9 repelling beads joined by 11 springs

Classical beads a to i move in three dimensions. Each of the springs ab, ah, bc, bi, cd, cg, de, ef, fg, fi, gh has the energy r²/2, and each of the 36 pairs of beads adds 1/r, r being their distance. Springs can cross. Enclose the lowest energy E₀.

Bounds are rounded outwards (lower ones down, upper ones up), the best c down, and energies in other dimensions up. Gaps come from the printed bounds.

For any w > 0, 1/r ≥ m(w) − wr²/2 with m = (3/2)w^(1/3), and equality at w = 1/r³. Giving each pair a weight w leaves Σ m(w) plus a quadratic form in the positions, with the matrix Ω = L − L(w), where L is the springs' graph Laplacian and L(w) that of the weights. So Ω ⪰ 0 proves E₀ ≥ Σ m(w).

Equal weights. The degrees are 2, 3, 3, 2, 2, 3, 3, 2, 2, and det(λ − L) = λ(λ − 2)(λ − 3)(λ² − 6λ + 6)(λ⁴ − 11λ³ + 40λ² − 54λ + 22). Its lowest nonzero root, 0.7216, must cover the eigenvalue 9w of L(w), so w = 0.08017 (rounded down) and E₀ ≥ 23.28.

Paths. There are 11, 17, 7, 1 pairs at graph distances D = 1, 2, 3, 4. Try w = c/D³. By Cauchy–Schwarz a pair's r² is at most D times the sum of r² along a shortest path, so it loads each spring there by c/D², shared equally among such paths. The loads, divided by c, are
bc fg: 1 + 4/4 + 2/9 + (1/3)/16 = 2.2431
cg: 1 + 4/4 + 1/9 = 2.1111
cd gh: 1 + 3/4 + 3/9 + (1/3)/16 = 2.1042
ab ef: 1 + 3/4 + 2/9 + (2/3)/16 = 2.0139
bi fi: 1 + 3/4 + 2/9 + (1/3)/16 = 1.9931
ah de: 1 + 2/4 + 1/9 + (1/3)/16 = 1.6319
Loads up to 1 keep Ω ⪰ 0, so c ≈ 0.4458. The unrounded c gives m ≈ 1.1459, 0.5729, 0.3820, 0.2865 and E₀ ≥ 25.30. Testing Ω directly allows c = 0.5571, for 27.25.

Free weights. E is convex in the Gram matrix of the beads, so its minimum in 8 dimensions is easy to find, and its unrounded distances give the best w, here rounded down.
pairs | D | r | w | m
ab ef | 1 | 1.319 | 0.436 | 1.1374
ah de | 1 | 1.188 | 0.595 | 1.2616
bc fg | 1 | 1.412 | 0.355 | 1.0621
bi fi | 1 | 1.315 | 0.439 | 1.1400
cd gh | 1 | 1.359 | 0.398 | 1.1034
cg | 1 | 1.291 | 0.464 | 1.1613
ac eg | 2 | 2.247 | 0.0881 | 0.6674
ag ce | 2 | 1.998 | 0.125 | 0.7500
ai ei | 2 | 2.352 | 0.0768 | 0.6376
bd fh | 2 | 2.616 | 0.0558 | 0.5732
bf | 2 | 2.044 | 0.117 | 0.7336
bg cf | 2 | 1.711 | 0.199 | 0.8757
bh df | 2 | 1.913 | 0.142 | 0.7826
ch dg | 2 | 2.182 | 0.0962 | 0.6873
ci gi | 2 | 1.937 | 0.137 | 0.7733
ad eh | 3 | 3.592 | 0.0215 | 0.4171
af be | 3 | 2.910 | 0.0405 | 0.5151
dh | 3 | 3.383 | 0.0258 | 0.4432
di hi | 3 | 2.609 | 0.0562 | 0.5746
ae | 4 | 3.914 | 0.0166 | 0.3826
Ω has the diagonal 0.601, 1.216, 1.138, 0.61, 0.601, 1.216, 1.138, 0.61, 0.582, and exact elimination finds only the positive pivots 0.601, 0.686, 0.664, 0.156, 0.07, 0.07, 0.02, 0.002. So E₀ ≥ 28.637. Weights of 14 digits (<0.01 s) give 28.657383, and with the best of 150 descents in 3D,
28.657383 ≤ E₀ ≤ 28.657384.

Relative to the upper bound, the gap is 19% with equal weights, 12% with paths, 4.9% with the best c and under 0.0001% with free weights. The relaxed optimum spans 3 dimensions (numerically), with Σx² = 13.7, 3.63, 2.56 along its principal axes. The best energies found in 1D (37.8900) and in 2D (29.3124) obey the same bound.